Ising model on the square bilayer, with J₁, J₁′, J₃ and J₄

The infinite square bilayer consists of the integer points (x, y, z) with z = 0 or 1, with metric R² = x² + y² + z². Each site has a spin σ = ±1, and H = Σ J σᵢσⱼ, counting each pair once, with couplings labelled by symmetry class.

class | R² | example | pairs per site
1 | 1 | (0,0,0) to (1,0,0), Δz = 0 | 2
1′ | 1 | (0,0,0) to (0,0,1), Δz = ±1 | 1/2
3 | 3 | (0,0,0) to (1,1,1) | 2
4 | 4 | (0,0,0) to (2,0,0) | 2

Bound the ground-state energy per site, E₀, for (J₁, J₁′, J₃, J₄) = (−5, 5, −1, 2), (4, −3, 1, 2), (5, 4, −1, 2) and (3, 3, 2, 3).

With spatial averages C = ⟨σᵢσⱼ⟩, the energy per site is E = 2J₁C₁ + (1/2)J₁′C₁′ + 2J₃C₃ + 2J₄C₄. An inequality that holds in every state of a small cluster can be averaged over all the cluster's symmetry images. That makes it a linear constraint on these moments in any configuration, periodic or not. Below, a, b, c, … are the values on a cluster's sites, in order, and brackets give the classes of their pairs. Each step adds a constraint that the last optimum violates, and minimizes E again. The steps were picked from a wider search, with the final certificate known.

For (−5, 5, −1, 2), E = −10C₁ + (5/2)C₁′ − 2C₃ + 4C₄. Term by term, E ≥ −37/2 at the moments (C₁, C₁′, C₃, C₄) = (1, −1, 1, −1).
On the straight row a (0,0,0), b (1,0,0), c (2,0,0) [ab, bc in class 1; ac in 4], ⟨(a−b+c)²⟩ = 3 − 4C₁ + 2C₄ ≥ 1, as the sum is odd, so L₁ = 1 − 2C₁ + C₄ ≥ 0. It was −2 at the last optimum; now linear programming gives E ≥ −21/2 at (1, −1, 1, 1).
On the tetrahedron a (0,0,0), b (1,0,0), c (1,1,0), d (0,0,1) [ab, bc in 1; da in 1′; cd in 3], one of a = b, b = c, c = d, d ≠ a must fail. Their failure rates obey 2(1 − C₁)/2 + (1 − C₃)/2 + (1 + C₁′)/2 ≥ 1, or L₂ = 2 − 2C₁ + C₁′ − C₃ ≥ 0. It was −2; now E ≥ −17/2 at (0, −1, 1, −1).
On (0,0,0), (2,0,0), (1,1,1) [ac, bc in 3; ab in 4], (a+b−c)² ≥ 1 gives L₃ = 1 − 2C₃ + C₄ ≥ 0. It was −2; now E ≥ −47/6 at (1/3, −1, 1/3, −1/3).
On a (−1,0,0), b (0,0,0), c (1,0,0), d (0,−1,1), e (0,0,1), f (0,1,1), add these lines, whose means follow the arrows:
  −(ab + bc + de + ef) → −4C₁
  2be → 2C₁′
  −(ad + af + cd + cf) → −4C₃
  ac + df → 2C₄
Over 2⁶ states the least sum is −4, so L₄ = 2 − 2C₁ + C₁′ − 2C₃ + C₄ ≥ 0. It was −2/3; now E ≥ −15/2 at (1/2, −1, 0, 0).
The certificate is E + 15/2 = (7/2)L₁ + L₂ + (1/2)L₄ + (1 + C₁′), in which no term is negative. From above, a search of periodic cells suggests σ = −1 only where y + 2z ≡ 0, 1 mod 4 (8-site cell). Per cell 4 of 16, 4 of 4, 8 of 16 and 8 of 16 pairs are antiparallel, which matches the optimum, so E₀ = −15/2.
Relative to the ordering energy (a uniformly random configuration’s energy minus this one’s), 15/2, the gap went 147%, 40%, 13%, 4.4%, 0, and dropping one constraint reopens it to 93% (L₁), 13% (L₂) or 4.4% (L₄). For general couplings the multipliers are (2J₃ + 2J₄ − J₁)/2 on L₁, −J₁ − 2J₄ on L₂, (J₁ − 2J₃ + 2J₄)/2 on L₄ and (J₁ + J₁′ + 2J₃ + 2J₄)/2 on (1 + C₁′). Varying J₁′ alone, the proof holds for J₁′ ≥ 3. Below 3 the structure is beaten by σ = +1 everywhere, with moments (1, 1, 1, 1).

For (4, −3, 1, 2), E = 8C₁ − (3/2)C₁′ + 2C₃ + 4C₄. With L₁ to L₄, E ≥ −31/2 at (−1, 1, −1, −1).
On the sites of L₁, (a+b+c)² ≥ 1 gives L₅ = 1 + 2C₁ + C₄ ≥ 0. It was −2; now E ≥ −15/2 at (−1, 1, −1, 1).
On the tetrahedron a (0,0,0), b (0,0,1), c (1,1,0), d (1,0,0) [cd, da in 1; ab in 1′; bc in 3], one of a = b, b ≠ c, c ≠ d, d ≠ a must fail. Their failure rates obey (1 − C₁′)/2 + (1 + C₃)/2 + 2(1 + C₁)/2 ≥ 1, or L₆ = 2 + 2C₁ − C₁′ + C₃ ≥ 0. It was −2, but (0, 1, −1, −1) still reaches −15/2.
On the sites of L₃, (a+b+c)² ≥ 1 gives L₇ = 1 + 2C₃ + C₄ ≥ 0. It was −2; now E ≥ −37/6 at (−1/3, 1, −1/3, −1/3).
On the sites of L₄, add:
  ab + bc + de + ef → 4C₁
  −2be → −2C₁′
  ad + af + cd + cf → 4C₃
  ac + df → 2C₄
Over 2⁶ states the least sum is −4, so L₈ = 2 + 2C₁ − C₁′ + 2C₃ + C₄ ≥ 0. It was −2/3; now E ≥ −11/2 at (−1/2, 1, 0, 0).
The certificate is E + 11/2 = 3L₅ + L₈ + (1/2)(1 − C₁′). Take σ = −1 only where x − y ≡ 0, 1 mod 4 (8-site cell). Per cell 8 of 16, 0 of 4, 8 of 16 and 16 of 16 pairs are antiparallel, and the moments are (0, 1, 0, −1), so E₀ = −11/2.
Relative to the ordering energy, 11/2, the gap went 182%, 36%, 36%, 12%, 0, and dropping one constraint reopens it to 91% (L₅) or 12% (L₈). The simpler choice of σ = −1 only where x + y + z ≡ 0 mod 2 (4-site cell) has moments (−1, −1, −1, 1), so the certificate's nonzero term is 1 − C₁′ = 2, and it lies (1/2)·2 = 1 above the lower bound.

For (5, 4, −1, 2), E = 10C₁ + 2C₁′ − 2C₃ + 4C₄. With L₁ to L₈, E ≥ −10 at (−1, −1, 1, 1).
On the tetrahedron a (1,1,0), b (0,0,1), c (0,0,0), d (1,0,0) [cd, da in 1; bc in 1′; ab in 3], one of a = b, b ≠ c, c ≠ d, d ≠ a must fail. Their failure rates obey (1 − C₃)/2 + (1 + C₁′)/2 + 2(1 + C₁)/2 ≥ 1, or L₉ = 2 + 2C₁ + C₁′ − C₃ ≥ 0. It was −2; now E ≥ −22/3 at (−1/3, −1, 1/3, −1/3).
On the sites of L₄, add:
  ab + bc + de + ef → 4C₁
  2be → 2C₁′
  −(ad + af + cd + cf) → −4C₃
  ac + df → 2C₄
Over 2⁶ states the least sum is −4, so L₁₀ = 2 + 2C₁ + C₁′ − 2C₃ + C₄ ≥ 0. It was −2/3; now E ≥ −7 at (−1/2, −1, 0, 0).
The certificate is E + 7 = (7/2)L₅ + L₉ + (1/2)L₁₀ + (1/2)(1 + C₁′). Take σ = −1 only where 2x + y + 2z ≡ 0, 1 mod 4 (8-site cell). Per cell 12 of 16, 4 of 4, 8 of 16 and 8 of 16 pairs are antiparallel, which matches the optimum, so E₀ = −7.
Relative to the ordering energy, 7, the gap went 43%, 4.8%, 0, and dropping one constraint reopens it to 48% (L₅), 14% (L₉) or 4.8% (L₁₀). For general couplings the multipliers are (J₁ + 2J₃ + 2J₄)/2 on L₅, J₁ − 2J₄ on L₉, (2J₄ − J₁ − 2J₃)/2 on L₁₀ and (J₁′ + 2J₃ + 2J₄ − J₁)/2 on (1 + C₁′). Varying J₄ alone, the proof holds for 3/2 ≤ J₄ ≤ 5/2. Below 3/2 the structure is beaten by σ = −1 only where x + y + z ≡ 0 mod 2 (4-site cell), with moments (−1, −1, −1, 1). Above 5/2 it is beaten by σ = −1 only where x − y + 2z ≡ 0, 1 mod 4 (8-site cell), with moments (0, −1, 0, −1).

For (3, 3, 2, 3), E = 6C₁ + (3/2)C₁′ + 4C₃ + 6C₄. With L₁ to L₁₀, E ≥ −15/2 at (0, −1, 0, −1).
The certificate is E + 15/2 = 3L₅ + 2L₇ + (3/2)(1 + C₁′) + (1 + C₄). Take σ = −1 only where x − y + 2z ≡ 0, 1 mod 4 (8-site cell). Per cell 8 of 16, 4 of 4, 8 of 16 and 16 of 16 pairs are antiparallel, which matches the optimum, so E₀ = −15/2.
Relative to the ordering energy, 15/2, dropping one constraint reopens the gap to 24% (L₅) or 53% (L₇). As C₁ = (1/2)L₅ − (1/2)(1 + C₄), any configuration within ε of E₀ has −(1/2)ε ≤ C₁ ≤ (1/6)ε.

The searches whose results were kept took 0.2 s, with candidate clusters and inequalities already listed.